Is there a bond in the 3pσ state of FH⁹⁺?

An electron in ℝ³ has H = −½Δ − 9/r_A − 1/r_B in atomic units, with A and B fixed R apart. In ξ = (r_A+r_B)/R and η = (r_B−r_A)/R, the level that becomes 3p in the united atom, 3pσ, has axial angular momentum m = 0, one node in ξ and one node in η. With its energy E(R), does W = E + 9/R have a well, or dip under its limit at infinite R?

Bounds are rounded outwards (lower ones down, upper ones up), with distances after "good to" rounded up. The percentage and the limit on t come from the printed numbers, and are rounded down.

2sσ and 3pσ never cross, so at large R they end at −81/8 (n = 2 on A) and −9/2 (n = 3 on A), 3pσ with parabolic numbers n₁ = 1, n₂ = 1. There W ≈ −9/2 + 8/R + 4/(9R³) (uncertified), which repels at long range through the charges 1 and 8 of the fragments.

With E = −2p²/R², 2r_Ar_B(H−E) is the sum of X = −∂(ξ²−1)∂ + p²(ξ²−1) − 10Rξ on ξ > 1 and Y = −∂(1−η²)∂ + p²(1−η²) − 8Rη on |η| < 1. X's second eigenvalue α and Y's second β grow with p and cancel at the level, so 3pσ lies above a trial energy exactly when α + β > 0 there. On Laguerre and Legendre series, X and Y are diagonal plus a sum of squares. Dropping the squares beyond a cut gives exact floors under α and β, and zeroing the coefficients beyond it gives ceilings. At R = 16.6, cuts at N Laguerre and L Legendre terms give:
N | L | W ≥ | W ≤ | above −9/2?
3 | 11 | −5.323 | −3.346 | undecided
3 | 13 | −4.709 | −3.740 | undecided
3 | 15 | −4.299 | −3.935 | yes
3 | 17 | −4.075 | −4.001 | yes
3 | 19 | −4.026 | −4.015 | yes
3 | 21 | −4.019 | −4.017 | yes

By the virial theorem the product RE falls as R grows, with slope −⟨−½Δ⟩. So a floor under E at R keeps W ≥ −9/2 inwards as far as (RE + 9)/(−9/2). From R = 20:
E(20) ≥ −4.55, so RW ≥ 20×(−4.55) + 9 = −82, good to 18.3.
E(18.3) ≥ −4.56, so RW ≥ 18.3×(−4.56) + 9 = −74.448, good to 16.6.
E(16.6) ≥ −4.57, so RW ≥ 16.6×(−4.57) + 9 = −66.862, good to 14.9.
E(14.9) ≥ −4.57, so RW ≥ 14.9×(−4.57) + 9 = −59.093, good to 13.2.
E(13.2) ≥ −4.58, so RW ≥ 13.2×(−4.58) + 9 = −51.456, good to 11.5.
E(11.5) ≥ −4.59, so RW ≥ 11.5×(−4.59) + 9 = −43.785, good to 9.8.
E(9.8) ≥ −4.61, so RW ≥ 9.8×(−4.61) + 9 = −36.178, good to 8.1.
E(8.1) ≥ −4.63, so RW ≥ 8.1×(−4.63) + 9 = −28.503, good to 6.4.
E(6.4) ≥ −4.66, so RW ≥ 6.4×(−4.66) + 9 = −20.824, good to 4.7.
E(4.7) ≥ −4.71, so RW ≥ 4.7×(−4.71) + 9 = −13.137, good to 3.
E(3) ≥ −4.82, so RW ≥ 3×(−4.82) + 9 = −5.46, good to 1.3.
E(1.3) ≥ −5.15, so RW ≥ 1.3×(−5.15) + 9 = 2.305, which isn't negative.
These 12 steps (50 ms) prove W ≥ −9/2 for all R ≤ 20. They exclude neither a well above −9/2 nor one beyond 20. The 8/R alone would allow steps of 8/(9/2) ≈ 1.78; the first is 1.7, and the shortest but the last 1.7.

At R = 16.6, E ≤ −4.5601 lies at least 0.0601 under −9/2, which is at least 11% of the repulsion 9/16.6. Multiplying both charges by t and dividing R by t multiplies E by t² and the repulsion by t³, so 3pσ would dip under its limit for t < 0.11.